Densest packings on the half-garnet lattice that avoid given separations

The infinite half-garnet lattice has sites (3,0,−2), (2,1,0), (−2,3,0), (0,2,1), (1,0,2), (0,−2,3), repeated with periods (4,4,4), (4,−4,4) and (−4,4,4), with metric R² = x² + y² + z². Each site has an occupation n = 0 or 1. Pairs fall into symmetry classes, and no two particles may form a pair of an excluded class.

class | R² | example | pairs per site
1 | 6 | (2,1,0) to (0,2,1) | 2
2 | 20 | (2,1,0) to (−2,3,0) | 2
3 | 22 | (−2,3,0) to (1,0,2) | 2
4 | 38 | (6,3,0) to (1,0,2) | 4

Bound the greatest density θ of this hard-core gas, over all configurations, when the excluded classes are {1}, {1, 2}, {1, 2, 3} or {1, 2, 3, 4}.

An inequality that holds in every state of a small cluster can be averaged over all the cluster's symmetry images. That makes it a linear constraint on θ = ⟨n⟩ in any configuration, periodic or not. Below, a, b, c, … are the values on a cluster's sites, in order, and brackets give the classes of their pairs.

Excluding {1}.
On the pair a (2,1,0), b (0,2,1) [excluded], ⟨(1−a)(1−b)⟩ = 1 − 2θ ≥ 0. Hence θ ≤ 1/2.
On the equilateral triangle a (2,1,0), b (0,2,1), c (1,0,2) [all pairs excluded], only one particle fits, so 1 − 3θ ≥ 0. Hence θ ≤ 1/3.
With particles only where z ≡ 1 mod 2 (6-site cell, space group I4₁22), θ = 1/3 is attained.

Excluding {1, 2}.
On a (−4,2,−1), b (−6,1,0), c (2,1,0), d (−2,3,0), e (−8,2,1), f (0,2,1), g (−7,0,2), k (1,0,2), l (−8,−2,3), m (0,−2,3), o (−2,−3,4), p (−6,−1,4), r (2,−1,4), s (−4,−2,5), add these lines, whose means follow the arrows:
  −(a + b + c + d + e + f + g + k + l + m + o + p + r + s) → −14θ
Over 194 allowed states the least sum is −4, so 2 − 7θ ≥ 0. Hence θ ≤ 2/7.
With particles only at (8,2,−7), (0,−2,−5), (0,6,−5), (3,0,−2), (11,0,−2), (−3,4,−2), (3,8,−2), (−6,−7,0), (−14,1,0), (0,−6,1), (−8,2,1), (0,2,1), (7,4,2), (−6,−1,4), (2,−1,4), (2,7,4), (−3,−4,6), (−2,3,8), (1,0,10), with periods (4,4,12), (−4,12,4), (20,4,−4) (72-site cell, space group C2), θ = 19/72, which is 11/504 short.

Excluding {1, 2, 3}.
On a (1,0,−6), b (0,−2,−5), c (−2,−3,−4), d (2,−1,−4), e (−4,−2,−3), f (4,−2,−3), g (−3,−4,−2), k (−5,0,−2), l (3,0,−2), m (−3,4,−2), o (−4,2,−1), p (4,2,−1), r (−2,−5,0), s (−6,1,0), t (2,1,0), u (−2,3,0), v (0,−6,1), w (0,2,1), β (−1,−4,2), γ (1,0,2), ζ (−1,4,2), η (0,−2,3), κ (−2,−3,4), ξ (2,−1,4), add:
  2(c + e + g) − 2(b + d + k + o + r + β) − 3(a + s + v) − 4(l + u + η) − 5(f + m + p + ζ + κ + ξ) − 7(t + w + γ) → −78θ
  5(ap + sζ + vξ) + 2(fγ + mt + wκ) + bt + kw + pζ + pξ + rγ + ζξ − 2(ae + cl + cv + dw + eu + gs + gη + oγ + tβ) − 3(co + dg + eβ) → 0, in a further class 4, with R² = 38
  2(at + sw + vγ) − (cβ + de + go + lξ + pu + ζη) → 0, in a further class 4′, with R² = 38
  2(bp + kζ + rξ) + fw + mγ + tκ − (lζ + pη + uξ) − 2(ag + cs + ev) → 0, in a further class 5, with R² = 48
  3(am + fv + sκ) − (bo + dr + kβ) − 2(du + lβ + oη) → 0, in a further class 5′, with R² = 48
Over 1,686 allowed states the least sum is −15, so 5 − 26θ ≥ 0. Hence θ ≤ 5/26.
With particles only where x ≡ 1 mod 4 (6-site cell, space group F222), θ = 1/6, which is 1/39 short.

Excluding {1, 2, 3, 4}.
On a (3,0,−2), b (2,1,0), c (−2,3,0), d (0,2,1), e (1,0,2), f (0,−2,3) [all pairs excluded], only one particle fits, so 1 − 6θ ≥ 0. Hence θ ≤ 1/6.
With the same packing, θ = 1/6 is attained.

excluded classes | sites in the largest cluster that the bound uses | upper bound | packing's density | gap relative to that density
{1} | 3 | 1/3 | 1/3 | 0
{1, 2} | 14 | 2/7 | 19/72 | 8.3%
{1, 2, 3} | 24 | 5/26 | 1/6 | 15%
{1, 2, 3, 4} | 6 | 1/6 | 1/6 | 0